Bose–Bose mixture on the honeycomb bilayer at filling 1/2 + 1/2

Each site of the infinite honeycomb bilayer (one layer directly above the other) holds any number of bosons a and b, with n = n_a + n_b. A site has 3 in-plane bonds and 1 interlayer bond.
H = −Σ_in-plane K_ij − 3 Σ_interlayer K_ij + Σ u_i, with K_ij = a_i†a_j + ¼b_i†b_j + h.c. and u = 10n_a(n_a − 1) + 10n_b(n_b − 1) − 10n_a n_b.
Bound e, the lowest energy per site at mean density ⟨n_a⟩ = 1/2 and ⟨n_b⟩ = 1/2.

Bounds and percentage ranges are rounded outwards (lower ends down, upper ends up). Gaps and other percentages come from the printed numbers.

Anderson's bound writes H as a sum of overlapping cluster Hamiltonians h, each at least its lowest level. A chemical potential handles the density: replacing u by v = u + 6.1n shifts e by 6.1. Each h conserves N = Σ n, so small N can be diagonalized (levels at or near the minimum are rounded down, to certified floors). For the tail of large N, h is bounded by a sum of one-site floors, since K_ij ≤ κ_i + κ_j with κ = n_a + ¼n_b, and minimizing over the composition gives u ≥ (5/2)n² − 10n. Of the coefficients of n_a and n_b, the lower is used for n.
An in-plane bond has h = −K₁₂ + (1/6)(v₁ + v₂). On |a, b⟩, |ab, 0⟩ (symmetrized) it is [61/30, −5/4; −5/4, 11/30]. For N = 0…7 the lowest levels, with their (N_a, N_b), are 0, 0.017 (1, 0), −0.3024 (1, 1), 0.084 (2, 1), −0.284 (2, 2), 0.997 (3, 2), 2.223 (3, 3), 4.19 (4, 3). For whole n the floor is (5/12)n² − 1.65n ≥ 2n − 119/15 on each end, so h ≥ 2N − 238/15, which is at least 0.1333 from N = 8 on.
An interlayer bond has 3 times the h of an in-plane bond.
So e ≥ −6.1 + 3/2 × (−0.3024) + 1/2 × (−0.9072) ≥ −7.008.

Trial states bound e from above. The best Gutzwiller product of one-site states that was found has probabilities P(0), P(1), … ≈ 0.401, 0.222, 0.355, 0.022, <0.001, … with |⟨a⟩| = 0.55 and |⟨b⟩| = 0.46. From its unrounded amplitudes, on-site energy −3.471 and hopping −2.1569 give e ≤ −5.627. Products of clusters of 2 sites, holding all the interlayer bonds, give −5.804.

In the table, a cluster's bonds first have equal weights within a class, each with its share of its ends. Then each u, n_a, n_b and bond gets its own weight. The chemical potential is optimized for every entry. Sectors up to the listed N (lower for a row's smaller clusters) are certified one by one, on symmetric states, which hold the lowest level by Perron–Frobenius. Gaps from the reweighted bounds to −5.804 are relative to T = 2.15, the size of the hopping energy in the cluster product.
clusters | sites | N ≤ | states in the largest sector | e ≥ (equal) | e ≥ (reweighted) | gap | seconds
bonds | 2, 2 | 18 | 50 | −7.007 | −7.007 | 56% | 2
pairs of adjacent bonds of one class + interlayer bonds | 3, 2 | 13 | 512 | −6.759 | −6.738 | 43% | 2
4-rings | 4 | 16 | 6825 | −6.327 | −6.327 | 24% | 6

At the optimum the 4-site cluster has N = 4, and P(n) ≈ 0.410, 0.193, 0.385, 0.012, <0.001, …, against 0.408, 0.203, 0.371, 0.018, <0.001, … in the cluster product. Thus −6.327 ≤ e ≤ −5.804, and the Gutzwiller bound is too high by 8.2% to 33% of T.

With the hopping scaled by s, using reweighted pairs of adjacent bonds of one class + interlayer bonds:
s | e ≥ | Gutzwiller e ≤
1/4 | −5.130 | −4.999
1/2 | −5.503 | −4.999
3/4 | −6.061 | −5.169
5/4 | −7.488 | −6.219
3/2 | −8.283 | −6.885
2 | −9.951 | −8.348
As e is concave in s, the true hopping energy at s = 1 is at least (−9.951 + 5.804)/1 = −4.147 and at most (−5.804 + 5.13)/0.75 < −0.898.